Sturmian bounds for H₆⁵⁺ as a piece of the body-centred cubic lattice

Nuclei 1–6, each of charge 1, are fixed at (0,1,1), (1,0,2), (2,1,1), (2,3,1), (3,0,0) and (3,2,2), in units of 3/√3. An electron in ℝ³, at distances r₁, …, r₆ from them, has H = −½Δ − 1/r₁ − … − 1/r₆ in atomic units. We enclose its ground energy E.

Bounds are rounded outwards (lower ones down, upper ones up), and the ratios Mv/v up for E's lower bound and down for its upper one. Gaps and percentages of −E come from the printed bounds.

The point group Cs makes the sites within {1,4} and {2,6} equivalent. The table gives the distances Rᵢⱼ, the potential of the other charges Zⱼ, and ⟨H⟩ (rounded up) in each nucleus's own 1s orbital. Distances, overlaps and matrices are shown rounded, but used unrounded.
site | to 1 | to 2 | to 3 | to 4 | to 5 | to 6 | Σ Zⱼ/Rᵢⱼ | 1s energy
1 | 0 | 3 | 3.46 | 4.90 | 5.74 | 5.74 | 1.17 | −1.66
2 | 3 | 0 | 3 | 5.74 | 4.90 | 4.90 | 1.25 | −1.74
3 | 3.46 | 3 | 0 | 3.46 | 3 | 3 | 1.58 | −2.06
5 | 5.74 | 4.90 | 3 | 5.74 | 0 | 4.90 | 1.09 | −1.58
Site 3 gives E ≤ −2.06, and merging all 6 units of charge gives E ≥ −18.

In the inner product of −½Δ + k²/2, k/rᵢ = Σₙ Pᵢₙ/n, where Pᵢₙ projects on the n² Sturmians of shell n about site i (hydrogen orbitals, all with exponent k). So H ≥ −k²/2 exactly when K = Σ ZᵢPᵢₙ/n is at most k (Birman–Schwinger). Past shell N, replacing 1/n by 1/(N+1) raises K and gives a lower bound on E, while replacing it by 0 gives an upper bound. As Σₙ Pᵢₙ = 1, either leaves a finite matrix.

For N = 1, K ≤ 3 + ½Σ ZᵢPᵢ₁, and that sum's nonzero eigenvalues are those of Mᵢⱼ = S(Rᵢⱼ)Zⱼ, with the overlap S(R) = (1+kR)e^(−kR). For a positive v, the top one lies between the least and greatest (Mv)ᵢ/vᵢ (Collatz–Wielandt). At k = 3.55, S(3) = 0.00028 and the rest are under 0.0005. With v = 1 the greatest ratio is 1.001. So K ≤ 3 + 1.001/2 ≤ 3.55, and E ≥ −6.30125.
For the upper bound, K ≥ Σ ZᵢPᵢ₁. At k = 1.25, S(3) = 0.112, S(3.46) = 0.070, S(4.90) = 0.016 and S(5.74) = 0.0062. Here are M, with its columns summed over equivalent sites, and a v:
M | 1,4 | 2,6 | 3 | 5 | v | Mv/v
1 | 1.016 | 0.118 | 0.070 | 0.006 | 2 | 1.339
2 | 0.118 | 1.016 | 0.112 | 0.016 | 3 | 1.253
3 | 0.140 | 0.223 | 1 | 0.112 | 4 | 1.293
5 | 0.012 | 0.031 | 0.112 | 1 | 2 | 1.282
So K reaches 1.253 ≥ 1.25, and E ≤ −0.78125.

More shells, with k tuned, give these bounds in interval arithmetic. Only functions invariant under Cs are needed, as the ground state is positive.
N | functions | tail 6/(N+1) | lower | upper | gap/(−E) | time
1 | 4 | 3 | −6.13 | −0.80 | 254% | 40 ms
2 | 18 | 2 | −3.57 | −1.10 | 118% | 40 ms
3 | 48 | 3/2 | −2.60 | −1.44 | 55% | 40 ms
4 | 100 | 6/5 | −2.26 | −1.75 | 24% | 60 ms
6 | 294 | 6/7 | −2.133 | −2.060 | 3.5% | 0.2 s
8 | 648 | 2/3 | −2.115 | −2.084 | 1.5% | 0.8 s
11 | 1584 | 1/2 | −2.107 | −2.095 | 0.57% | 5.6 s
From N = 6 to 11 the gap falls like N^−3.0. The upper bound passes site 3's −2.06 by N = 8. An uncertified Ritz calculation in 294 Gaussians gives −2.102.

A cut only misprices the weight beyond it. Here, uncertified, are the N = 11 trial state's weights ⟨Pᵢₙ⟩ in percent, the Gaussians' ⟨1/rᵢ⟩ = −∂E/∂Zᵢ, and the same derivative of the N = 2 lower bound.
site | n=1 | 2 | 3 | 4 | 5 | 6 | 7 | n>7 | ⟨1/rᵢ⟩ | at N=2
1 | 1.6 | 4.5 | 13.5 | 27.0 | 29.0 | 14.7 | 3.9 | 5.8 | 0.307 | 1.03
2 | 4.1 | 8.9 | 20.4 | 30.6 | 23.0 | 7.2 | 1.7 | 4.1 | 0.371 | 1.20
3 | 52.8 | 30.6 | 10.3 | 4.0 | 1.3 | 0.2 | 0.3 | 0.5 | 0.931 | 1.57
5 | 1.1 | 4.1 | 14.6 | 30.8 | 30.7 | 11.9 | 1.9 | 4.9 | 0.309 | 1.02
So ⟨−½Δ⟩ ≈ −2.102 + 2×0.307 + 2×0.371 + 0.931 + 0.309 ≈ 0.49. Cutting only some sites from 8 shells to 2 drops the lower bound from −2.115 to −2.505 for {1,4} (19% of −E), −2.421 for {2,6} (15%), −2.275 for {5} (7.6%) and −2.134 for {3} (0.91%).

Taking one nucleus away, with the others fixed, releases its repulsion less the rise in E:
removed | N | new E | repulsion lost | net energy released
1 | 10 | [−1.830, −1.816] | [1.174, 1.175] | [0.883, 0.910]
2 | 8 | [−1.799, −1.772] | [1.248, 1.249] | [0.913, 0.953]
3 | 10 | [−1.541, −1.518] | [1.577, 1.578] | [0.988, 1.024]
5 | 10 | [−1.824, −1.810] | [1.089, 1.090] | [0.792, 0.819]
Losing nucleus 3 provably releases most among these.